A stack of four layers of electrons and holes

Fermions with the Coulomb interaction fill parallel planes, each with density 1/(πr_s²) and a neutralizing background in that plane, with no tunnelling. In Hartree units, we bound the ground-state energy per particle, ε, for d = 1, 2 and 5.

Layer | Height z | Charge | r_s | Flavours | Principal masses
1 | 0 | −1 | 1.5 | 4 | 0.5, 1
2 | d | −1 | 3 | 1 | 2, 8
3 | 3d | 1 | 1.5 | 1 | 5
4 | 4d | 1 | 1.5 | 4 | 5, 10

Bounds on ε are rounded outwards (lower ones down, upper ones up). Gaps and the trial's gain come from the printed numbers.

A layer with ν flavours has kinetic energy at least t = 1/(ν m r_s²), and its Fermi sea has the exchange energy −8/(3π√ν r_s), with m the masses' geometric mean and exchange reduced by the ellipse. From above, each layer is independently a sea, a polarized sea or a crystal (a polarized determinant of Gaussians on a triangular lattice). Let x be its share of the particles.

Layer | Share x | t | Exchange | Best state | Kinetic | Potential
1 | 4/13 | 0.15713 | −0.281 | sea | 0.15713 | −0.28083
2 | 1/13 | 0.02778 | −0.275 | crystal | 0.06011 | −0.32475
3 | 4/13 | 0.08889 | −0.566 | crystal | 0.12758 | −0.62886
4 | 4/13 | 0.01571 | −0.281 | crystal | 0.11541 | −0.64950
So Σxt = 0.08267 and ε ≤ −0.376.

From below (Onsager, Lieb–Narnhofer), smear each charge of layer i, and its background, over a ball of radius Rᵢ, and let zᵢⱼ be the layers' distances. By Newton's theorem that can only lower repulsion, and leaves attraction alone if Rᵢ + Rⱼ ≤ zᵢⱼ. The smeared energy is positive, once the self-energies 3x/(5R) are added. A sheet's potential is −2πn|z|, so unsmearing the backgrounds costs xᵢ⟨|zᵢⱼ + h − h′| − zᵢⱼ⟩/r_s,j² for each ordered pair of layers, h and h′ being heights in their balls. Within a layer that's 18xR/(35r_s²). For hollow shells 3/5 and 18/35 become 1/2 and 2/3.

d = 1 | 1 | 2 | 3 | 4
R | 1.52 | 0.88 | 1.12 | 1.33
R/r_s | 1.0 | 0.29 | 0.75 | 0.89
self-energy | 0.12146 | 0.05245 | 0.16484 | 0.13881
own background | 0.10690 | 0.00387 | 0.07877 | 0.09354
Opposite charges about touch for 2–3 (0.88 + 1.12 ≤ 2). The overlap 3–4 (1.12 + 1.33 > 1) costs 0.01885 and 1–2 (1.52 + 0.88 > 1) costs 0.00475. So ε ≥ 0.08267 − 0.47756 − 0.28308 − 0.02360, which certifies −0.702.

d = 2 | 1 | 2 | 3 | 4
R | 1.58 | 2.24 | 1.55 | 1.55
R/r_s | 1.1 | 0.75 | 1.0 | 1.0
self-energy | 0.11685 | 0.02060 | 0.11911 | 0.11911
own background | 0.11112 | 0.00985 | 0.10901 | 0.10901
The overlap 1–2 (1.58 + 2.24 > 2) costs 0.00284 and 3–4 (1.55 + 1.55 > 2) costs 0.00222. So ε ≥ 0.08267 − 0.37567 − 0.33899 − 0.00506, which certifies −0.638.

d = 5 | 1 | 2 | 3 | 4
R | 1.62 | 3.24 | 1.62 | 1.62
R/r_s | 1.1 | 1.1 | 1.1 | 1.1
self-energy | 0.11396 | 0.01425 | 0.11396 | 0.11396
own background | 0.11393 | 0.01424 | 0.11393 | 0.11393
No two layers' balls overlap. So ε ≥ 0.08267 − 0.35613 − 0.35603, which certifies −0.630.

ε ≥ | d = 1 | d = 2 | d = 5
equal shells | −0.726 (R = 1) | −0.669 (R = 1.28) | −0.665 (R = 1.34)
unequal shells | −0.720 | −0.665 | −0.658
unequal balls | −0.702 | −0.638 | −0.630
best gap/0.459, the trial's gain over Σxt | 71% | 57% | 55%